Stacking of close-packed layers, with J₁, J₂, J₃ and J₄

An infinite stack of close-packed layers has each layer in position A, B or C, unlike the one below. Let σᵢ = +1 if the step to layer i is A→B, B→C or C→A, and −1 otherwise. The energy is the sum over i of w = −J₁σᵢ₋₁σᵢ − J₂σᵢ₋₂σᵢ − J₃σᵢ₋₃σᵢ − J₄σᵢ₋₄σᵢ. Bound the least energy per layer, E₀, over all sequences, for (J₁, J₂, J₃, J₄) = (2, −3, 3, −3) and (−3, −3, −1, −1).

Call a layer h if its two neighbours have the same position, and c otherwise. Then σ changes sign exactly at the h layers, so the letters fix every term. A sequence is a walk v → v′ on 8 states, the last three symbols, and w(x) is the cost of appending x. For any function u, u(v′) − u(v) telescopes, so E₀ ≥ min [w + u(v′) − u(v)] over all steps. Any cycle's mean cost is an upper bound, and the best u reaches the minimum mean cycle.

For (2, −3, 3, −3), no step is cheaper than appending c to hhh, so E₀ ≥ −2 − 3 − 3 − 3 = −11. Howard's policy iteration chooses one step p from each state, at first the cheapest. It keeps the best cycle, reroutes the states that miss it, and solves u(v) = w − (cycle mean) + u(v′) along p. The next round takes the steps of least w + u(v′). The table gives each round's p, after rerouting, and its u.

v | w(c) | w(h) | p₁ | u₁
ccc | 1 | −1 | h | 28/3
cch | −5 | 5 | c | 6
chc | 1 | −1 | h | 20/3
chh | −5 | 5 | c | 0
hcc | −5 | 5 | c | 26/3
hch | 1 | −1 | h | 10/3
hhc | 7 | −7 | h | 2/3
hhh | −11 | 11 | c | −6

Round 1: repeating (chh) = 9R gives E₀ ≤ −13/3. Take u = u₁. Then no excess Δ = w + u(v′) − u(v) + 13/3 is negative:

v | u | Δ(c) | Δ(h)
ccc | 28/3 | 16/3 | 0
cch | 6 | 0 | 10/3
chc | 20/3 | 22/3 | 0
chh | 0 | 0 | 10/3
hcc | 26/3 | 0 | 20/3
hch | 10/3 | 26/3 | 0
hhc | 2/3 | 58/3 | 0
hhh | −6 | 0 | 46/3

Δ vanishes along chh → hhc → hch → chh, which repeats (chh), the polytype 9R with layers ABCBCACAB, so E₀ = (J₁ + J₂ − 3J₃ + J₄)/3 = −13/3. No other cycle ties. A cheapest fault, …(chh) hchh (chh)…, pays 10/3 on chh → hhh. Now vary J₂ alone. As E₀ is concave, certificates at the crossings and limits (not shown) prove the whole table.

a ground state | E₀ | range
(ch) = 4H | 3 + J₂ | J₂ ≤ −19/2
(chh) = 9R | (J₂ − 10)/3 | −19/2 ≤ J₂ ≤ −1/2
(chhh) = 8H | −7/2 | −1/2 ≤ J₂ ≤ 3/2
(c) = 3C | −2 − J₂ | J₂ ≥ 3/2

For (−3, −3, −1, −1), no step is cheaper than appending h to ccc, so E₀ ≥ −3 − 3 − 1 − 1 = −8.

v | w(c) | w(h) | p₁ | u₁
ccc | 8 | −8 | h | −6
cch | −2 | 2 | c | 0
chc | 4 | −4 | h | 0
chh | 2 | −2 | h | 0
hcc | 6 | −6 | h | −4
hch | 0 | 0 | c | 2
hhc | 6 | −6 | h | −2
hhh | 0 | 0 | c | 0

Round 1: repeating (hc) = 4H gives E₀ ≤ −2. Take u = u₁. Then no excess Δ = w + u(v′) − u(v) + 2 is negative:

v | u | Δ(c) | Δ(h)
ccc | −6 | 10 | 0
cch | 0 | 0 | 4
chc | 0 | 2 | 0
chh | 0 | 2 | 0
hcc | −4 | 6 | 0
hch | 2 | 0 | 0
hhc | −2 | 6 | 0
hhh | 0 | 0 | 2

Δ vanishes along hch → chc → hch, which repeats (ch), the polytype 4H with layers ABCB, so E₀ = J₂ − J₄ = −2. Other cycles, such as (chhh) = 8H, have no excess either. In all, 6 steps on 5 states lie on such cycles. The largest eigenvalue of their adjacency matrix is the root 1.2720 of x⁴ − x² − 1, whose logarithm, 0.241, is the residual entropy per layer. Now vary J₃ alone.

a ground state | E₀ | range
(cch) = 6H | (3J₃ − 1)/3 | J₃ ≤ −5/3
(ch) = 4H | −2 | −5/3 ≤ J₃ ≤ −1
(chhh) = 8H | (−5 − J₃)/2 | −1 ≤ J₃ ≤ 1/3
(chh) = 9R | (−7 − 3J₃)/3 | J₃ ≥ 1/3